Weighted cluster bounds for the Hubbard model of poly(1,3-cyclobutadienylene m-phenylene)

An infinite chain of C10H6 units is modelled by one π orbital on each of the sites A, B, C, D, E, F, G, L, M, O (carbon). Each cell's bonds, with the far end's cell offset in brackets, are of five types:
  α: A–B, A–D, B–C, C–D, with t = 2.4
  β: E–F, F–G, with t = 2.4
  γ: E–O, G–L, with t = 2.4
  δ: L–M, M–O, with t = 2.4
  ζ: C–E, G–A(1), with t = 2.2
Coordination numbers are 3 for A, C, E and G, and 2 for B, D, F, L, M and O.

  H = −Σ_bonds t T_ij + Σ_sites (U/2) q_i²,

with T_ij = Σ_σ (c†_iσ c_jσ + h.c.) and q_i = n_i − 1. Here U = 5. Energies are in eV. There is n = 1 electron per site, and e is the ground-state energy per site. How well do clusters of 2 to 8 sites, and stars, bound e from below?

Bounds are rounded outwards (lower ones down, upper ones up), and levels are rounded down unless marked “about”. Unless stated otherwise, gaps and percentages come from the printed numbers.

Single bonds. Sharing each site's terms equally among its bonds writes H as a sum of two-site operators h.
  α, 4 per cell (1 = A, 2 = B): h = −2.4 T_12 + (5/6) q_1² + 1.25 q_2². With N = 0 to 4 electrons the lowest levels are 25/12, −1.3674, −3.8701, −1.3674 and 25/12.
  β, 2 per cell (1 = E, 2 = F): the same h as α.
  γ, 2 per cell (1 = E, 2 = O): the same h as α.
  δ, 2 per cell (1 = L, 2 = M): h = −2.4 T_12 + 1.25(q_1² + q_2²). The levels are 2.5, −1.15, −3.7101, −1.15 and 2.5.
  ζ, 2 per cell (1 = C, 2 = E): h = −2.2 T_12 + (5/6)(q_1² + q_2²). The levels are 5/3, −41/30, −3.6449, −41/30 and 5/3.
The minima add, so e ≥ [4 × (−3.8701) + 2 × (−3.8701) + 2 × (−3.8701) + 2 × (−3.7101) + 2 × (−3.6449)]/10 ≥ −4.5671.

Stars. Give each site its own terms and half of each of its bonds. Its neighbours then enter through a single orbital 2, with hopping ½√(Σt²).
  A and C: Σt² = 2 × 2.4² + 2.2², so h = −√4.09 T_12 + 2.5 q_1², with lowest level −2.9835 at N = 2.
  B and D: Σt² = 2 × 2.4², so h = −√2.88 T_12 + 2.5 q_1², with lowest level −2.3670 at N = 2.
  E and G: Σt² = 2 × 2.4² + 2.2², so h = −√4.09 T_12 + 2.5 q_1², with lowest level −2.9835 at N = 2.
  F: Σt² = 2 × 2.4², so h = −√2.88 T_12 + 2.5 q_1², with lowest level −2.3670 at N = 2.
  L and O: Σt² = 2 × 2.4², so h = −√2.88 T_12 + 2.5 q_1², with lowest level −2.3670 at N = 2.
  M: Σt² = 2 × 2.4², so h = −√2.88 T_12 + 2.5 q_1², with lowest level −2.3670 at N = 2.
So e ≥ [2 × (−2.9835) + 2 × (−2.3670) + 2 × (−2.9835) − 2.3670 + 2 × (−2.3670) − 2.3670]/10 = −2.6136.

Upper bounds come from trial states. Uncorrelated sites, filled at random so as to minimize just the on-site terms, have energy 0. A Hartree–Fock state (local spins up to 0.33, hardly any net spin) gives e ≤ −1.9764. Matrix-product states of bond dimension 16, 40 and 100 give e ≤ −2.0744, −2.1048 and −2.1073. A gap is the distance from a lower bound to −2.1073, relative to the energy 2.1073 gained over the uncorrelated sites.

Anderson's clusters. Averaging a ground state over the lattice's symmetries keeps its energy and gives equivalent terms equal means. The equivalent sites are A ~ C, B ~ D, E ~ G and L ~ O. So if a cluster operator h has the same total coefficient, for each type of term, as one cell of H, then 10e = ⟨h⟩, which is at least the lowest level λ of h over all sectors of particle number and Sᶻ. Particle–hole symmetry makes a chemical potential unnecessary. A cluster's means refer to the lowest state of h, or to a mixture if there are several. Several clusters (I, II, …) may share h, and then their λ add. In equal sharing, each of them counts once for every symmetric copy that it has per cell. The table gives the lower bound on e when each total is shared equally, and when the shares are optimized. Sites are named by position, so B1 is site B of cell 1.
row | sites | shape | bonds | largest sector | equal weights | optimized | gap | seconds
(a) | E0 F0 O0; B0 C0 E0; L0 M0 O0 | path; path; path | 1β 1γ; 1α 1ζ; 2δ | 9 | −3.2323 | −3.1341 | 49% | 0.1
(b) | E0 M0 O0; B0 C0 E0; E0 F0 G0 | path; path; path | 1γ 1δ; 1α 1ζ; 2β | 9 | −3.1774 | −3.1363 | 49% | 0.2
(c) | C0 E0 F0 O0; A0 B0 C0 D0; E0 L0 M0 O0 | star; 4-ring; path | 1β 1γ 1ζ; 4α; 1γ 2δ | 36 | −2.5619 | −2.3804 | 13% | 0.4
(d) | C0 E0 F0 M0 O0; A0 B0 C0 D0 E0; E0 F0 L0 M0 O0 | tree; 4-ring, one dangling site; path | 1β 1γ 1δ 1ζ; 4α 1ζ; 1β 1γ 2δ | 100 | −2.5268 | −2.3149 | 9.9% | 0.8
(e) | C0 E0 F0 M0 O0; A0 B0 C0 D0 E0; E0 G0 L0 M0 O0 | tree; 4-ring, one dangling site; path | 1β 1γ 1δ 1ζ; 4α 1ζ; 2γ 2δ | 100 | −2.6231 | −2.3039 | 9.3% | 0.7
(f) | B0 C0 E0 F0 M0 O0; E0 F0 G0 L0 M0 O0; A0 B0 C0 D0 E0 O0 | tree; 6-ring; 4-ring, two dangling sites | 1α 1β 1γ 1δ 1ζ; 2β 2γ 2δ; 4α 1γ 1ζ | 400 | −2.6752 | −2.2987 | 9.1% | 3
(g) | B0 C0 E0 F0 M0 O0; G0 A1 B1 C1 D1 E1; E0 F0 G0 L0 M0 O0 | tree; 4-ring, two dangling sites; 6-ring | 1α 1β 1γ 1δ 1ζ; 4α 2ζ; 2β 2γ 2δ | 400 | −2.7327 | −2.2737 | 7.9% | 2
(h) | B0 C0 E0 F0 L0 M0 O0; A0 B0 C0 D0 E0 F0 G0 | tree; 4-ring, three dangling sites | 1α 1β 1γ 2δ 1ζ; 4α 2β 1ζ | 1225 | −2.5760 | −2.2399 | 6.3% | 3
(i) | B0 C0 D0 E0 F0 M0 O0; C0 E0 F0 G0 L0 M0 O0; A0 B0 C0 D0 E0 F0 O0 | tree; 6-ring, one dangling site; 4-ring, three dangling sites | 2α 1β 1γ 1δ 1ζ; 2β 2γ 2δ 1ζ; 4α 1β 1γ 1ζ | 1225 | −2.4160 | −2.1924 | 4.0% | 9
(j) | A0 B0 C0 D0 E0 F0 M0 O0; C0 E0 F0 G0 L0 M0 O0 A1 | 4-ring, four dangling sites; 6-ring, two dangling sites | 4α 1β 1γ 1δ 1ζ; 2β 2γ 2δ 2ζ | 4900 | −2.3073 | −2.1699 | 3.0% | 19
With equal weights (e), (f), (g) and (h) each lose to some smaller cluster. Optimized, (e) with 5 sites beats every equal-weight row.

Number the sites as listed, from 1. Row (a) has bonds β 12, γ 13 in I, α 12, ζ 23 in II and δ 12 23 in III. Its optimized weights round to
  h on I = −4.8 T_12 − 4.8 T_13 + 5.2 q_1² + 2.5 q_2² + 2.47 q_3².
  h on II = −9.6 T_12 − 4.4 T_23 + 5 q_2² + 5 q_1² − 0.2 q_3².
  h on III = −4.8(T_12 + T_23)/2 + 2.53(q_1² + q_3²)/2 + 2.5 q_2².
With 0, 1, 2, … electrons the lowest levels are about 10.17, −0.60, −8.37, −9.703, −8.37, −0.60, 10.17 on I; 9.80, −5.45, −16.763, −16.761, −16.763, −5.45, 9.80 on II; 5.03, −0.30, −4.20, −4.877, −4.20, −0.30, 5.03 on III. The proved minima give e ≥ [−9.7029 − 16.7627 − 4.8769]/10 ≥ −3.1343. A separate certificate, not shown, has less rounded coefficients, and its own minima over all particle numbers give −3.1341.

Row (c) has bonds β 23, γ 24, ζ 12 in I, α 12 14 23 34 in II and γ 14, δ 23 34 in III. Its optimized weights round to
  h on I = −4.8 T_23 − 3.95 T_24 − 4.4 T_12 + 1.36 q_1² + 5.53 q_2² + 2.5 q_3² − 0.53 q_4².
  h on II = −9.6(T_12 + T_14 + T_23 + T_34)/4 + 3.64(q_1² + q_3²)/2 + 5(q_2² + q_4²)/2.
  h on III = −0.85 T_14 − 2 T_23 − 2.8 T_34 − 0.53 q_1² + 1.64 q_2² + 3.89 q_4² + 2.5 q_3².
The levels are about 8.86, −2.51, −10.63, −11.847, −11.845, −11.847, −10.63, −2.51, 8.86 on I; 8.64, 1.67, −4.47, −5.86, −7.011, −5.86, −4.47, 1.67, 8.64 on II; 7.50, 1.02, −3.62, −4.952, −4.947, −4.952, −3.62, 1.02, 7.50 on III. The proved minima give e ≥ [−11.8470 − 7.0110 − 4.9521]/10 ≥ −2.3811. A separate certificate with less rounded coefficients gives −2.3804.

Row (d) has bonds β 23, γ 25, δ 45, ζ 12 in I, α 12 14 23 34, ζ 35 in II and β 12, γ 15, δ 34 45 in III. Its optimized weights round to
  h on I = −4.61 T_23 − 4.14 T_25 − 0.52 T_45 − 3.63 T_12 + 0.46 q_1² + 5.22 q_2² + 2.53 q_3² + 2.27 q_5² − 0.37 q_4².
  h on II = −4.25(T_12 + T_14)/2 − 5.35(T_23 + T_34)/2 − 0.77 T_35 + 1.39 q_1² + 3.15 q_3² + 5(q_2² + q_4²)/2 − 0.3 q_5².
  h on III = −0.19 T_12 − 0.66 T_15 − 1.86 T_34 − 2.42 T_45 + 0.08 q_1² − 0.03 q_2² + 0.7 q_3² + 2.03 q_5² + 2.87 q_4².
The levels are about 10.11, −0.86, −8.87, −10.53, −11.150, −11.145, −11.150, −10.53, −8.87, −0.86, 10.11 on I; 9.24, 1.82, −4.48, −5.93, −7.298, −7.303, −7.298, −5.93, −4.48, 1.82, 9.24 on II; 5.65, 0.26, −3.47, −4.25, −4.698, −4.701, −4.698, −4.25, −3.47, 0.26, 5.65 on III. The proved minima give e ≥ [−11.1496 − 7.3027 − 4.7014]/10 ≥ −2.3154. A separate certificate with less rounded coefficients gives −2.3149.

Row (e) has bonds β 23, γ 25, δ 45, ζ 12 in I, α 12 14 23 34, ζ 35 in II and γ 15 23, δ 34 45 in III. In its certificate, h is the sum over rows of the coefficient times the average of the operators.
operators | equal share | mean at equal shares (uncertified) | optimized coefficient, rounded
T_ij on α bonds, total −9.6:
  II: T_12, T_14 | 1/2 | 1.14 | −4.24
  II: T_23, T_34 | 1/2 | 0.71 | −5.36
T_ij on γ bonds, total −4.8:
  I: T_25 | 1/2 | 0.56 | −3.8
  III: T_15, T_23 | 1/2 | 1.49 | −1
T_ij on δ bonds, total −4.8:
  I: T_45 | 1/2 | 1.77 | −0.35
  III: T_34, T_45 | 1/2 | 1.10 | −4.45
T_ij on ζ bonds, total −4.4:
  I: T_12 | 1/2 | 0.68 | −3.62
  II: T_35 | 1/2 | 1.62 | −0.78
q_i² on A and C, total 5:
  I: q_1² | 1/3 | 0.10 | 0.31
  II: q_1² | 1/3 | 0.36 | 1.42
  II: q_3² | 1/3 | 0.39 | 3.27
q_i² on E and G, total 5:
  I: q_2² | 1/3 | 0.42 | 5.31
  II: q_5² | 1/3 | 0.32 | −0.3
  III: q_1², q_2² | 1/3 | 0.29 | −0.01
q_i² on L and O, total 5:
  I: q_5² | 1/2 | 0.33 | 1.46
  III: q_3², q_5² | 1/2 | 0.36 | 3.54
q_i² on M, total 2.5:
  I: q_4² | 2/3 | 0.31 | −0.24
  III: q_4² | 1/3 | 0.33 | 2.74
The terms that leave no choice add −4.8 T_23 + 2.5 q_3² on I; 5(q_2² + q_4²)/2 on II.
The levels are about 9.34, −1.51, −9.27, −10.54, −11.015, −11.017, −11.015, −10.54, −9.27, −1.51, 9.34 on I; 9.39, 1.92, −4.40, −5.87, −7.264, −7.265, −7.264, −5.87, −4.40, 1.92, 9.39 on II; 6.27, 0.81, −3.17, −4.36, −4.758, −4.757, −4.758, −4.36, −3.17, 0.81, 6.27 on III. The proved minima give e ≥ [−11.0169 − 7.2649 − 4.7581]/10 ≥ −2.3040. A separate certificate with less rounded coefficients gives −2.3039. Equal weights let ⟨T_35⟩ in II exceed ⟨T_12⟩ in I by 0.94, and the optimum brings both to about 1.09.

Reweighting (e) gains 0.3192, or 62% of its gap at equal weights. By the unrounded bounds of separate runs, reweighting only T_ij gives 56% of that gain and only q_i² gives 20%.

The gap 0.1966 of (e) splits among the terms of H by the difference of their uncertified means:
term | coefficient per site | mean in the bound | in the best trial state | part of the gap
T_ij on α bonds | −0.96 | 0.9428 | 0.9033 | 0.0379
T_ij on β bonds | −0.48 | 1.2374 | 1.1749 | 0.0300
T_ij on γ bonds | −0.48 | 1.0252 | 1.1403 | −0.0552
T_ij on δ bonds | −0.48 | 1.3080 | 1.2608 | 0.0227
T_ij on ζ bonds | −0.44 | 1.0905 | 0.7504 | 0.1496
q_i² on A and C | 0.5 | 0.3180 | 0.2973 | −0.0104
q_i² on B and D | 0.5 | 0.2527 | 0.2324 | −0.0102
q_i² on E and G | 0.5 | 0.3945 | 0.3799 | −0.0073
q_i² on F | 0.25 | 0.2596 | 0.3491 | 0.0224
q_i² on L and O | 0.5 | 0.3191 | 0.3508 | 0.0159
q_i² on M | 0.25 | 0.3514 | 0.3561 | 0.0012

Result: −2.1699 ≤ e ≤ −2.1073 eV, a gap of 3.0%. The lower bound comes from row (j), by a separate certificate that is not shown. The best mean-field energy found, −1.9764, is too high by 0.1309 to 0.1935.